TE gap above band 4 of a rectangular photonic crystal of round holes, with plane group pg

Light in the plane of an infinite crystal obeys −∇·(∇H/ε) = (2πν)² H, for the field perpendicular to the plane, where ν is 1 over the vacuum wavelength. The cell is spanned by perpendicular vectors of lengths 1 and 1.25. With centres in fractional coordinates, ε = 1 in discs of radius 0.16 centred at (0.05, 0.55) and (0.95, 0.05); ε = 1 in discs of radius 0.23 centred at (1/2, 1/4) and (1/2, 3/4); and ε = 12 elsewhere. Bound max ν₄(k) and min ν₅(k) over the Brillouin zone.

Bounds, including that on |k|, are rounded outwards (lower ones down, upper ones up). So are the percentages that bound gap/midgap, which come from the printed bounds on ν.

Wave vectors are listed in the reciprocal basis, so exp(2πi G·r) is periodic for integers G = (h, j), and |G|² = h² + 0.64j². The discs fill f = 2×π×0.16²/1.25 ≈ 0.12868 and 2×π×0.23²/1.25 ≈ 0.2659 of the cell. So 1/ε has mean 0.4450 and Fourier coefficients (11/12) × Σ f F S, where F = 2J₁(x)/x at x = 2π|G| × radius, and S is the mean of exp(−2πi G·r) over the centres. These are the first few, with each entry calculated from unrounded values:

G | G² | x | F | S | coefficient
(0, 1) | 0.64 | 0.80, 1.16 | 0.921, 0.842 | 0, 0 | 0
(1, 0) | 1 | 1.01, 1.45 | 0.879, 0.761 | 0.951, −1 | −0.0868
(1, 1) | 1.64 | 1.29, 1.85 | 0.807, 0.629 | 0.095 + 0.294i, 0 | 0.0091 + 0.0280i
(0, 2) | 2.56 | 1.61, 2.31 | 0.710, 0.465 | 0.809 − 0.588i, −1 | −0.0456 − 0.0492i
(1, 2) | 3.56 | 1.90, 2.73 | 0.613, 0.318 | 0.769 − 0.559i, 1 | 0.1331 − 0.0404i
(2, 0) | 4 | 2.01, 2.89 | 0.573, 0.262 | 0.809, 1 | 0.1186
(2, 1) | 4.64 | 2.17, 3.11 | 0.518, 0.190 | 0.182 + 0.559i, 0 | 0.0111 + 0.0341i

Write [g] for a function's matrix in the kept plane waves. Ritz's method, with [1/ε], gives upper bounds. By Cauchy–Schwarz, multiplication by a positive g is at least the operator that is [1/g]⁻¹ on those waves and 0 on the rest. Apply that to g = 1/ε − 1/c, with a constant c > 12. The omitted waves then decouple and see ε = c. So replacing [1/ε] by 1/c + [1/g]⁻¹ gives lower bounds, so long as each omitted wave has |k + G|² ≥ cν².

Symmetry and time reversal leave 1/4 of the zone, a quadrilateral with corners Γ = (0, 0), Y = (0, 1/2), X = (1/2, 0) and S = (1/2, 1/2). There |k| ≤ 0.641, so c = (least omitted |G| − 0.641)²/0.53², rounded down, serves up to ν = 0.53. The usual inverse rule, [ε]⁻¹, is the limit c → ∞, which has no such guarantee. Where a coarse search puts the edges:

waves | next G² | c | ν₄ at (0, 3/8) | ν₅ at X | ν₅ by the inverse rule | time
21 | 5.76 | 11 | ≤ 0.553, no lower bound | ≤ 0.672, no lower bound | 0.415 | 5 ms
59 | 16 | 40.1 | [0.361, 0.439] | [0.417, 0.557] | 0.427 | 16 ms
199 | 51.56 | 152 | [0.366, 0.388] | [0.430, 0.477] | 0.431 | 0.2 s
603 | 153 | 489 | [0.366, 0.378] | [0.432, 0.457] | 0.433 | 2.8 s

With 603 waves, the symmetry points and corners have:

k | vacuum ν² | ν₄ | ν₅
Γ | 0, 16/25 (×2), 1 (×2) | [0.341, 0.355] | [0.478, 0.501]
Y | 4/25 (×2), 29/25 (×4) | [0.364, 0.376] | [0.493, 0.518]
X | 1/4 (×2), 0.89 (×4) | [0.320, 0.332] | [0.432, 0.457]
S | 0.41 (×4), 1.69 (×4) | [0.264, 0.277] | [0.501, 0.525]

The quadratic form is convex in k. So on a triangle, the top Ritz value in the centre's four lowest states is greatest at a corner, and bounds ν₄ from above. Five triangles give ν₄ ≤ 0.429:

corners | its ν there
Γ, Y, (1/4, 1/4) | 0.390, 0.429, 0.382
Γ, X, (1/4, 1/4) | 0.418, 0.391, 0.375
(1/4, 1/4), Y, (1/4, 1/2) | 0.375, 0.414, 0.352
(1/4, 1/4), (1/4, 1/2), S | 0.380, 0.347, 0.301
(1/4, 1/4), X, S | 0.375, 0.386, 0.323

For ν₅, take the lower-bound form, replace it by its tangent in k at the centre, and add a large penalty, of rank four, on its own four lowest states there. The least eigenvalue is then at most ν₅², and concave in k, so it's least at a corner. Five triangles give ν₅ ≥ 0.418:

corners | its ν there
Γ, Y, S | 0.427, 0.471, 0.460
Γ, (1/4, 0), (1/4, 1/4) | 0.463, 0.450, 0.443
(1/4, 0), X, (1/4, 1/4) | 0.448, 0.418, 0.453
(1/4, 1/4), X, (1/2, 1/4) | 0.455, 0.419, 0.451
(1/4, 1/4), (1/2, 1/4), S | 0.448, 0.453, 0.495

Now bisect the worst cell repeatedly, each half keeping its parent's bound if that is better.

triangles | max ν₄ ≤ | min ν₅ ≥ | gap/midgap ≥ | time
2 + 2 | 0.464 | 0.412 | not proved | 2.2 s
5 + 5 | 0.429 | 0.418 | not proved | 6.8 s
20 + 20 | 0.383 | 0.432 | 12.0% | 34 s
80 + 20 | 0.378 | 0.432 | 13.3% | 59 s

So 0.378 < ν < 0.432 has no TE mode. Conversely ν₄ ≥ 0.366 at (0, 3/8) and ν₅ ≤ 0.457 at X, which encloses both edges and limits the ratio to 22.2%. Before rounding, the cutoff's uncertainty in those two levels makes up nearly all of the enclosures' combined width. The Ritz states of ν₄ at Y and ν₅ at X hold 93% and 77% of their electric energy where ε = 12.

With 293 waves and other sizes:

radius | max ν₄ | min ν₅
0.13, 0.2 | [0.345, 0.355] | [0.376, 0.403]
0.15, 0.22 | [0.354, 0.372] | [0.410, 0.442]
0.17, 0.24 | [0.374, 0.399] | [0.453, 0.495]
0.19, 0.26 | [0.404, 0.453] | [0.507, 0.561]

Raising ε anywhere lowers every frequency, so 0.399 < ν < 0.41 stays free of TE modes even if each radius errs independently by up to 0.01.